Weighted Anderson clusters for a spin-(½, 1, 1, ½) Heisenberg strip with four sites and one square per cell

Each cell n ∈ ℤ has spins aₙ, bₙ, cₙ and dₙ of lengths ½, 1, 1 and ½ (ħ = 1), and

H = Σₙ [aₙ·bₙ + aₙ·cₙ + aₙ·aₙ₊₁ + bₙ·dₙ + cₙ·dₙ].

Bound the ground-state energy per cell, e, by sharing each coupling among its copies in a finite cluster, equally and then optimally.

Gaps and percentage ranges come from the printed, rounded bounds, and the ranges are rounded outwards (lower ends down, upper ends up).

If the translates of K add up to H, then e is at least K's lowest level. All bounds are verified and rounded outwards. On the consecutive sites a₁, b₁, c₁, d₁, a₂, b₂ (written a₁…b₂), equal shares give

K = (1/2) (a₁·b₁ + a₂·b₂) + a₁·c₁ + a₁·a₂ + b₁·d₁ + c₁·d₁.

The sectors of K begin at −3.348 for total spin ½ (13 multiplets), −3.249 for 3/2 (17), −2.718 for 5/2 (12), −0.619 for 7/2 (5) and 2.25 for 9/2 (1). So e ≥ −3.348.

The lowest multiplet has ⟨a₁·b₁⟩ = −0.57 and ⟨a₂·b₂⟩ = −0.92. To first order, moving part of a positive coupling to a copy with a higher mean raises the level. Optimizing and rounding gives

K = a₁·b₁ + a₁·c₁ + a₁·a₂ + b₁·d₁ + c₁·d₁.

The sectors of K begin at −3.233 for total spin ½, −3.233 for 3/2, −3.233 for 5/2, −1.017 for 7/2 and 2.25 for 9/2. The lowest is a root of 64λ³ + 272λ² + 204λ − 21. So e ≥ −3.233. These shares leave b₂ out altogether.

Matrix-product states of bond dimension χ give e ≤ −2.874 (χ = 2), −3.124 (χ = 4), −3.137 (χ = 8), −3.143 (χ = 16) and −3.144 (χ = 32 to 48). For 10 of the 18 clusters tried, picked by their results, the table has the lower bound with equal shares, that level's total spin, and the bound with optimized shares. A gap is the distance to −3.144 as a fraction of |e| ≈ 3.144.

cluster | spins | states | equal shares | total spin | gap | optimized | gap | time
a₁…a₂ | 5 | 72 | −3.233 | 3/2 | 2.8% | −3.233 | 2.8% | 0.01 s
d₁…a₃ | 6 | 144 | −3.233 | degenerate | 2.8% | −3.233 | 2.8% | 0.01 s
a₁…c₂ | 7 | 648 | −3.232 | ½ | 2.8% | −3.231 | 2.8% | 0.03 s
a₁…d₂ | 8 | 1296 | −3.231 | 0 | 2.8% | −3.231 | 2.8% | 0.01 s
a₁…a₃ | 9 | 2592 | −3.204 | ½ | 1.9% | −3.181 | 1.2% | 0.09 s
d₁…d₃ | 9 | 2592 | −3.231 | ½ | 2.8% | −3.231 | 2.8% | 0.02 s
b₁…b₃ | 9 | 3888 | −3.353 | degenerate | 6.6% | −3.233 | 2.8% | 0.2 s
c₁…c₃ | 9 | 3888 | −3.400 | degenerate | 8.1% | −3.231 | 2.8% | 0.1 s
a₁…b₃ | 10 | 7776 | −3.261 | ½ | 3.7% | −3.179 | 1.1% | 0.4 s
d₁…b₄ | 11 | 15552 | −3.261 | degenerate | 3.7% | −3.179 | 1.1% | 0.9 s

So −3.179 ≤ e ≤ −3.144. The lower bound comes from the row a₁…b₃, whose shares are listed below. The cluster b₁…b₃, which cuts a₁·b₁, a₁·c₁, a₁·a₂ on the left and a₃·c₃, a₃·a₄, b₃·d₃ on the right, leaves an optimized gap of 0.089, which is 2.4 times the 0.037 of a₁…a₃, which cuts a₀·a₁ on the left and a₃·b₃, a₃·c₃, a₃·a₄ on the right.

On a₁…b₃, the rounded shares below, listed from left to right, prove e ≥ −3.179. At the optimum, some state of the lowest level gives all copies of a term one mean. The means are uncertified.

term | copies' means at equal shares | new shares | common mean at the optimum | trial state
aₙ·bₙ | −0.65, −0.63, −0.94 | 0.1, 0.88, 0.02 | −0.716 | −0.722
aₙ·cₙ | −0.80, −0.77 | 0.1, 0.9 | −0.724 | −0.722
aₙ·aₙ₊₁ | −0.22, −0.25 | 0.53, 0.47 | −0.241 | −0.201
bₙ·dₙ | −0.76, −0.76 | 0.08, 0.92 | −0.750 | −0.750
cₙ·dₙ | −0.73, −0.73 | 0.08, 0.92 | −0.748 | −0.750

The classical energy is −2.25, so fluctuations deepen it by 39.7 to 41.3%. Linear spin-wave theory gives −3.0923, above [−3.179, −3.144].

With coupling J on cₙ·dₙ, the cluster a₁…b₂ has these rounded best shares. The upper bounds use χ ≤ 16.

J | equal-share bound | shares of aₙ·bₙ | e ≥ | e ≤
0.25 | −2.910 | 1, 0 | −2.766 | −2.673
0.5 | −3.028 | 1, 0 | −2.897 | −2.805
1.5 | −3.740 | 1, 0 | −3.633 | −3.543
2 | −4.172 | 1, 0 | −4.068 | −3.978